Lowest level of a quantum-well structure with 500 meV barriers

In this cross-section the outer rectangles reach to infinity. The inner columns are 4, 6 and 8 nm wide, and the inner rows, from the top, 5, 4 and 3 nm high.

  1    2   [3]   4    5
 [6]  [7]  [8]  [9]  10
 11   12  [13] [14]  15
[16] [17] [18] [19]  20
 21  [22]  23  [24]  25

Brackets mark the well material, with V = 0 and effective mass m = 0.04. Elsewhere V = 500 meV and m = 0.08. Bound the lowest level E of −∇·c∇ + V in the plane, where c = (38.1/m) meV·nm², and its binding energy below the continuum of the quantum wells. Where is the coarse lower bound's slack?

Bounds, including those on the binding energy, are rounded outwards (lower ones down, upper ones up). Gaps and binding energies come from the printed bounds.

In meV and nm, c = 952.5 in the well and 476.3 outside. Motion along any one column or row costs at least that line's one-dimensional lowest level ε.

line | well widths | ε ≥
column 1, 6, 11, 16, 21 | 5 nm and 3 nm | 121.7
column 2, 7, 12, 17, 22 | 5 nm and unbounded | 0
column 3, 8, 13, 18, 23 | unbounded | 0
column 4, 9, 14, 19, 24 | unbounded | 0
column 5, 10, 15, 20, 25 | no well | 500
row 1, 2, 3, 4, 5 | 6 nm | 97.8
row 6, 7, 8, 9, 10 | unbounded | 0
row 11, 12, 13, 14, 15 | 14 nm | 29.4
row 16, 17, 18, 19, 20 | unbounded | 0
row 21, 22, 23, 24, 25 | 4 nm and 8 nm | 67.1

The outermost lines put the continuum's edge between 67.194 and 67.195. With ε as the potential along the other axis, and the smaller c throughout, the adiabatic bound is E ≥ 10.6 by columns and 27.5 by rows. Hard walls around a 14×12 nm rectangle give E ≤ 952.5×85π²/7056 ≤ 113.3, too high to show binding.

Hersch's method gives each shared border its own number p, and adds p∫ψ² over that border to the energy on one side and −p∫ψ² on the other, which changes nothing in total. Each rectangle then separates into intervals with these Robin coefficients at their ends (c∂ψ/∂n + pψ = 0), and E is at least the lowest rectangle's level. The table gives each interval's two coefficients and its ground state, with rounded constants and coordinates measured within the rectangle, and adds up the exact levels, each rounded down.

rectangle | x ends: ground state | y ends: ground state | level ≥
1 | (open, −35): exp(0.0735x) | (−460, open): exp(−0.966y) | 500 − 2.6 − 444.4 = 53.0
2 | (35, −370): cosh(0.779x + 0.095) | (−275, open): exp(−0.577y) | 500 − 289.4 − 158.8 = 51.8
3 | (370, 260): cos(0.284x − 0.94) | (−160, open): exp(−0.168y) | 76.8 − 26.9 = 49.9
4 | (−260, 45): cosh(0.546(8−x) + 0.17) | (−380, open): exp(−0.798y) | 500 − 142.1 − 303.3 = 54.6
5 | (−45, open): exp(−0.0945x) | (−460, open): exp(−0.966y) | 500 − 4.3 − 444.4 = 51.3
6 | (open, −270): exp(0.283x) | (450, 460): cos(0.367y − 0.91) | −76.6 + 127.9 = 51.3
7 | (270, −200): sinh(0.194x + 0.84) | (255, 275): cos(0.299y − 0.73) | −35.9 + 85.3 = 49.4
8 | (200, 20): cos(0.169x − 0.89) | (−10, 160): cos(0.153y + 0.069) | 27.2 + 22.2 = 49.4
9 | (−20, 475): sin(0.143(8−x) + 0.28) | (−45, 380): sin(0.178(5−y) + 0.42) | 19.5 + 30.2 = 49.7
10 | (−475, open): exp(−0.997x) | (−25, 460): sin(0.223(5−y) + 0.23) | 500 − 473.8 + 23.5 = 49.7
11 | (open, −45): exp(0.0945x) | (−415, −450): cosh(0.962y − 1.5) | 500 − 4.3 − 441.1 = 54.6
12 | (45, −365): cosh(0.769x + 0.12) | (−195, −255): cosh(0.591y − 0.85) | 500 − 281.7 − 166.2 = 52.1
13 | (365, −20): sin(0.171x + 0.42) | (85, 10): cos(0.151y − 0.53) | 27.9 + 21.6 = 49.5
14 | (20, 465): sin(0.170(8−x) + 0.33) | (45, 45): cos(0.151y − 0.30) | 27.4 + 21.8 = 49.2
15 | (−465, open): exp(−0.976x) | (10, 25): cos(0.133y − 0.16) | 500 − 454.1 + 8.4 = 54.3
16 | (open, −335): exp(0.352x) | (195, 415): cos(0.419y − 0.45) | −117.9 + 167.5 = 49.6
17 | (335, −295): sinh(0.306x + 1.3) | (285, 195): cos(0.384y − 0.66) | −89.2 + 140.4 = 51.2
18 | (295, −75): sin(0.0979x + 0.31) | (325, −85): sin(0.206y + 0.54) | 9.1 + 40.5 = 49.6
19 | (75, 465): sin(0.196(8−x) + 0.38) | (100, −45): cos(0.116y − 0.73) | 36.6 + 12.8 = 49.4
20 | (−465, open): exp(−0.976x) | (35, −10): cos(0.123y − 0.54) | 500 − 454.1 + 7.2 = 53.1
21 | (open, −420): exp(0.882x) | (open, −195): exp(0.409y) | 500 − 370.4 − 79.9 = 49.7
22 | (420, 270): cos(0.377x − 0.86) | (open, −285): exp(0.299y) | 135.3 − 85.3 = 50.0
23 | (−270, −325): cosh(0.686x − 1.2) | (open, −325): exp(0.682y) | 500 − 224.3 − 221.8 = 53.9
24 | (325, 460): sin(0.253(8−x) + 0.48) | (open, −100): exp(0.105y) | 60.8 − 10.5 = 50.3
25 | (−460, open): exp(−0.966x) | (open, −35): exp(0.0735y) | 500 − 444.4 − 2.6 = 53.0

Hence E ≥ 49.2, set by rectangle 14. Subdividing tightens this. Each row below uses the optimal p on its grid for the lower bound, and Rayleigh–Ritz with piecewise biquadratic functions for the upper one. Those end in exponential tails.

parts per inner side | per open side | numbers p | lower | upper | gap/binding | time
1 | 1 | 40 | 49.79 | 57.95 | 55% | 8 ms
2 | 2 | 180 | 51.52 | 52.79 | 8.6% | 20 ms
4 | 4 | 760 | 52.09 | 52.40 | 2.1% | 90 ms
8 | 8 | 3120 | 52.280 | 52.358 | 0.53% | 0.5 s
16 | 17 | 13284 | 52.333 | 52.354 | 0.14% | 6.5 s

It binds by 14.840 to 14.862 meV (the table divides by the first), where the adiabatic bound allows 39.7 and the certificate 18.0.

With undivided rectangles, the best p makes all 25 levels equal, and their Lagrange multipliers act as probabilities. On the best trial state the 25 inequalities have a total slack of 52.354 − 49.79 ≈ 2.6. The shares, uncertified, are:

rectangle | multiplier | trial probability | slack
14 | 18.9% | 20.5% | 1.8%
9 | 13.5% | 14.4% | 3.5%
8 | 14.4% | 14.2% | 6.9%
13 | 13.4% | 13.8% | 2.0%
19 | 11.0% | 11.6% | 4.9%
24 | 13.0% | 11.5% | 9.0%
18 | 5.4% | 5.3% | 3.0%
3 | 4.9% | 3.5% | 5.9%
7 | 2.2% | 1.8% | 3.0%
23 | 0.6% | 0.7% | 26.4%
4 | 0.5% | 0.6% | 18.6%
12 | 0.4% | 0.4% | 6.1%
17 | 0.4% | 0.4% | 1.6%
2 | 0.2% | 0.2% | 5.0%
22 | 0.1% | 0.1% | 1.3%
the other ten together | 1.1% | 1.0% | 1.0%